A bound from hypervirial identities for a quadratic-plus-quartic potential in three dimensions

(a) A particle in three dimensions has H = −∇² + V with V = r⁴ − r²/4 (ħ²/2m = 1). E₀ is its lowest energy with angular momentum ℓ = 1. Bound E₀ from below using only the relations between the moments of an eigenstate.
(b) As in (a), with V = r⁴ − r².

Bounds are rounded outwards (lower ones down, upper ones up). Gaps and percentages come from the rounded numbers as printed.

(a) Writing ψ = rYf(r), with Y a spherical harmonic, makes f a radial function in 5 dimensions, with ∇²f = f″ + 4f′/r and weight r⁴.

In an eigenstate the commutator of H with rⁿ⁺¹ d/dr averages to zero. Eliminating f′² by the equation of motion leaves E⟨rⁿ⟩ = ⟨rⁿV + rⁿ⁺¹V′/(2n + 2)⟩ − (n(n − 3)(n + 3)/(4(n + 1)))⟨rⁿ⁻²⟩. A combination of these reads E⟨w⟩ = ⟨wU⟩, and if its weight w(r) is positive then E ≥ inf U.

Here
  n = 2: E⟨r²⟩ = ⟨5r⁶/3 − r⁴/3 + 5/6⟩
The weight w = r² gives wU = 5r⁶/3 − r⁴/3 + 5/6, and
  r²(U − 7/4) = 5r⁶/3 − r⁴/3 − 7r²/4 + 5/6 = (r² − 2/3)²(5r²/3 + 15/8) + r⁴/72 + r²/108 ≥ 0
so E₀ ≥ 7/4 = 1.75.

Add
  n = 4: E⟨r⁴⟩ = ⟨7r⁸/5 − 3r⁶/10 − 7r²/5⟩
  n = 6: E⟨r⁶⟩ = ⟨9r¹⁰/7 − 2r⁸/7 − 81r⁴/14⟩
The weight w = r⁶ − 5r⁴ + 7r² = r²(r² − 5/2)² + 3r²/4 gives wU = 9r¹⁰/7 − 51r⁸/7 + 79r⁶/6 − 341r⁴/42 + 7r² + 35/6, and
  r²(r⁴ − 5r² + 7)(U − 10/3) = 9r¹⁰/7 − 51r⁸/7 + 59r⁶/6 + 359r⁴/42 − 49r²/3 + 35/6 = (r² − 2/3)²[(r² − 3)²(9r²/7 + 8/7) + (r² − 121/84)² + 5393/7056] + 173r⁴/504 + 19r²/54 ≥ 0
so E₀ ≥ 10/3 > 3.33.

Upper bound. The mean energy of any trial state is at least E₀. The state f = e^(−ar²/2) has ⟨rⁿ⁺²⟩/⟨rⁿ⟩ = (n + 5)/(2a), and kinetic energy 5a/2. So ⟨H⟩ = 5a/2 + 35/(4a²) − 5/(8a), which has a minimum near a = 1.87, and a = 2 gives E₀ ≤ 5 + 35/16 − 5/16 = 55/8 < 6.88.

So 3.33 ≤ E₀ ≤ 6.88, a gap of 52% of the height above the bottom of the well (6.79). Numerically (uncertified) E₀ ≈ 6.771. On the same scale the lower bounds 1.75 and 3.33 miss it by 74% and 51%, and the upper by 1.6%.

(b) Here
  n = 2: E⟨r²⟩ = ⟨5r⁶/3 − 4r⁴/3 + 5/6⟩
The weight w = r² gives wU = 5r⁶/3 − 4r⁴/3 + 5/6, and
  r²(U − 1) = 5r⁶/3 − 4r⁴/3 − r² + 5/6 = (r² − 4/5)²(5r²/3 + 125/96) + r⁴/32 + r²/60 ≥ 0
so E₀ ≥ 1.

Add
  n = 4: E⟨r⁴⟩ = ⟨7r⁸/5 − 6r⁶/5 − 7r²/5⟩
  n = 6: E⟨r⁶⟩ = ⟨9r¹⁰/7 − 8r⁸/7 − 81r⁴/14⟩
The weight w = r⁶ − 5r⁴ + 7r² = r²(r² − 5/2)² + 3r²/4 gives wU = 9r¹⁰/7 − 57r⁸/7 + 53r⁶/3 − 635r⁴/42 + 7r² + 35/6, and
  r²(r⁴ − 5r² + 7)(U − 21/8) = 9r¹⁰/7 − 57r⁸/7 + 361r⁶/24 − 335r⁴/168 − 91r²/8 + 35/6 = (r² − 5/6)²[(9/7)r²(r² − 8/3)² + (6/7)(r² − 1877/600)² + 4871/420000] + 1549r⁶/4200 + 61r⁴/840 ≥ 0
so E₀ ≥ 21/8 > 2.62.

Upper bound. The state f = e^(−ar²/2) has ⟨rⁿ⁺²⟩/⟨rⁿ⟩ = (n + 5)/(2a), and kinetic energy 5a/2. So ⟨H⟩ = 5a/2 + 35/(4a²) − 5/(2a), which has a minimum near a = 1.74, and a = 5/3 gives E₀ ≤ 25/6 + 63/20 − 3/2 = 349/60 < 5.82.

So 2.62 ≤ E₀ ≤ 5.82, a gap of 54% of the height above the bottom of the well (5.95). Numerically (uncertified) E₀ ≈ 5.704. On the same scale the lower bounds 1.00 and 2.62 miss it by 79% and 52%, and the upper by 1.9%.